Extinction rate of a population with double branching and gap filling

Each site of an infinite chain is empty (0) or holds a particle (1). Strings of adjacent sites change as follows:
1 → 0 at rate 1
010 → 111 at rate 1
101 → 111 at rate 0.5
Bound the gap α above the empty state: the supremum of the rates at which the mean particle number decays exponentially from every finite start.

Bounds are rounded outwards (lower ones down, upper ones up). The percentage width comes from the printed bounds.

Let [w] count the occurrences of a pattern w, with * for any site, and let a prime denote the expected rate of change. Empty sites can be eliminated, as in [10] = [1] − [11]. Then
[1]′ = [1] − 4[11] + 0.5[1*1] + 1.5[111]
[11]′ = 2[1] − 6[11] + 3[1*1] − [111] − [1*11] − [11*1] + 2[1111]
[111]′ = [1] − 2[11] + 2.5[1*1] − 4.5[111] + 0.5[1*11] + 0.5[11*1] − [1111] − 2[11*11] + 2[11111]

Lower bounds. These equations need not close. It is enough to find a combination F, at least a multiple of the particle number, with F′ ≤ −γF in every finite configuration; then α ≥ γ.
- F = [1] has F′ = [1] − 4[11] + 0.5[1*1] + 1.5[111]. On the configurations 1, 11, 101, 111, 1001, 1011, 1101, 1111, −F′/F is −1.00, 1.00, −1.25, 1.00, −1.00, 0.17, 0.17, 1.00. In general −F′ + 1.5F = 2.5[11] + 0.5[001] + 2[011] ≥ 0, which does not show decay.
- F = 2[1] − [11] = [1] + [01] has F′ = −2[11] − 2[1*1] + 4[111] + [1*11] + [11*1] − 2[1111]. On the configurations 1, 11, 101, 111, 1001, 1011, 1101, 1111, −F′/F is 0, 0.67, 0.50, 0.50, 0, 0.60, 0.60, 0.40. In general −F′ = [011] + [101] + [0011] + [0101] ≥ 0, which does not show decay.
- F = 30[1] − 23[11] + 7[111] = 14[1] + 9[01] + 7[010] has F′ = −9[1] + 4[11] − 36.5[1*1] + 36.5[111] + 26.5[1*11] + 26.5[11*1] − 53[1111] − 14[11*11] + 14[11111]. On the configurations 1, 11, 101, 111, 1001, 1011, 1101, 1111, −F′/F is 0.30, 0.38, 0.91, 0.37, 0.30, 0.49, 0.49, 0.37. In general −F′ − 0.3F = 0.4[11] + 0.4[111] + 2.5[0011] + 12.5[0101] + 10[1010] + 14[01010] ≥ 0, so α ≥ 0.3.

Upper bounds. Ending the process once its particles span more than 3 sites only speeds the decay. The shapes 1, 11, 101, 111 then have the generator G = [[−2,0,0,1], [2,−2,0,0], [2,0,−4.5,0.5], [0,2,1,−3]]. The vector f = (35, 49, 24, 50) has −Gf = (20, 28, 13, 28) ≤ 0.572f, so α ≤ 0.572. Widths 2, 4, 6, 9, 12 with f optimized give 2.00, 0.448, 0.4082, 0.40077, 0.400233 (the last in 4 s).

An F with F′ ≥ −γF likewise gives α ≤ γ. Linear programs over the patterns up to each length, verified in integers, give:
length | α ≥ | α ≤ | seconds
1 | fails (≈ −1.5) | 1.00 | 0.2
2 | none | 0.716 | 0.2
3 | 0.313 | 0.535 | 0.2
4 | 0.382 | 0.457 | 0.2
5 | 0.3977 | 0.422 | 0.3
6 | 0.39972 | 0.4074 | 0.7
8 | 0.400170 | 0.4013 | 11

So 0.400170 ≤ α ≤ 0.400233, a width of 0.016% of the upper bound. Of the lengths tried, 3 is the first to prove exponential extinction.